A strict-correlation bound on the ground state of four electrons hopping on 8 sites of a square lattice

A finite lattice model has four spin-polarized electrons, at most one per site. The sites are A (1,0), B (2,0), C (1,1), D (2,1), E (3,1), F (0,2), G (1,2), H (2,2):

    A B
    C D E
  F G H

The Coulomb pair energy 60/r is rounded to w = 60, 42, 30, 27, 21, 19 at squared distances r² = 1, 2, 4, 5, 8, 10. An attraction −w to each of A and H (−90 on the site itself) gives the rounded site energies v = A −117, B −90, C −102, D −102, E −69, F −57, G −90, H −117. With n_i counting the particles on site i, the Hamiltonian is Ĥ = T + Σ v_i n_i + W, where W is the total repulsion and T hops with amplitude −t = −5 along the bonds AB, AC, BD, CD, CG, DE, DH, FG, GH. E₀ is its lowest eigenvalue.

Bounds are rounded outwards (lower ones down, upper ones up). Gaps come from the printed numbers.

The pair energies are
   B  C  D  E  F  G  H
A 60 60 42 27 27 30 27
B    42 60 42 21 27 30
C       60 30 42 60 42
D          60 27 42 60
E             19 27 42
F                60 30
G                   60

Upper bounds. Without hopping, the best configuration (list of occupied sites) is AEFH, with repulsion 27 + 27 + 27 + 19 + 42 + 30 = 172 and site energy −360, so E₀ ≤ −188. A trial vector from diagonalizing 70 states gives E₀ ≤ −195.942, with ⟨n⟩ = A 0.98, B 0.19, C 0.03, D 0.24, E 0.59, F 0.81, G 0.19, H 0.98 (rounding makes them total 4.01). Gaps are relative to the 7.942 that hopping gains.

Lower bounds. For any potential u, Ĥ = (T + Σ (v_i + u_i) n_i) + (W − Σ u_i n_i). The first part describes free fermions, and is at least the sum of its lowest filled levels, which are rounded down here. The second is classical, and is at least its minimum over the 70 configurations.
1. Take u = 0. The filled levels sum to −120.544 − 118.704 − 105.610 − 99.755 = −444.613. The classical minimum is 172, at AEFH. So E₀ ≥ −272.613 (gap 965%).
2. Take u = −v, which leaves bare hopping. The filled levels sum to −12.857 − 6.440 − 4.271 + 0.000 = −23.568. The classical minimum is 172 − 360 = −188, at AEFH. So E₀ ≥ −211.568 (gap 197%).
3. Take the mean field of the trial occupations, Σ_{j≠i} w_ij ⟨n_j⟩, rounded and shifted: u = (3, 61, 95, 88, 21, 0, 80, 18). The filled levels sum to −114.529 − 99.580 − 57.525 − 48.748 = −320.382. The classical minimum is 291 − 324 = −33, at BCDG. So E₀ ≥ −353.382 (gap 1982%).
4. Maximize over u, which is Kohn–Sham theory with the strictly correlated functional, and round: u = (42, 34, 56, 54, 13, 0, 41, 39). The filled levels sum to −79.838 − 77.068 − 59.526 − 59.446 = −275.878. The classical minimum is 234 − 156 = 78, at ABGH (tied with ACEH, ADEG, ADFH, AEFH, AEGH and BCFH). So E₀ ≥ −197.878 (gap 24%).

Before u is rounded, mixtures of the free ground states and of the classical minima share one density, A 0.94, B 0.25, C 0.07, D 0.28, E 0.51, F 0.77, G 0.22, H 0.97 (uncertified; rounding makes them total 4.01). The determinant of the filled levels is itself a trial state, with energy at most −194.7. The gap of 1.936 has two sources: the trial vector lies 0.693 above step 4's sum of levels and 1.243 above its classical minimum. Eight of the vector's likeliest configurations are
configuration | repulsion W | Σu | W − Σu above its minimum | probability
AEFH | 27 + 27 + 27 + 19 + 42 + 30 = 172 | 94 | 0 | 0.442
ADFH | 42 + 27 + 27 + 27 + 60 + 30 = 213 | 135 | 0 | 0.192
ABFH | 60 + 27 + 27 + 21 + 30 + 30 = 195 | 115 | 2 | 0.137
AEGH | 27 + 30 + 27 + 27 + 42 + 60 = 213 | 135 | 0 | 0.108
ABGH | 60 + 30 + 27 + 27 + 30 + 60 = 234 | 156 | 0 | 0.037
ADGH | 42 + 30 + 27 + 42 + 60 + 60 = 261 | 176 | 7 | 0.028
ACEH | 60 + 27 + 27 + 30 + 42 + 42 = 228 | 150 | 0 | 0.011
BEFH | 42 + 21 + 30 + 19 + 42 + 30 = 184 | 86 | 20 | 0.0068

Changing the hopping, with u optimized anew and each gap relative to that hopping's gain:
t | E₀ ≥, with u = 0 | E₀ ≥, best u | E₀ ≤ | gap
1 | −266.3 | −188.426 | −188.344 | 24%
3 | −268.5 | −191.98 | −191.12 | 28%
5 | −272.7 | −197.878 | −195.942 | 24%
10 | −287.7 | −216.50 | −211.81 | 20%
30 | −366.2 | −303.88 | −293.04 | 10%
100 | −685.5 | −628.36 | −614.78 | 3.2%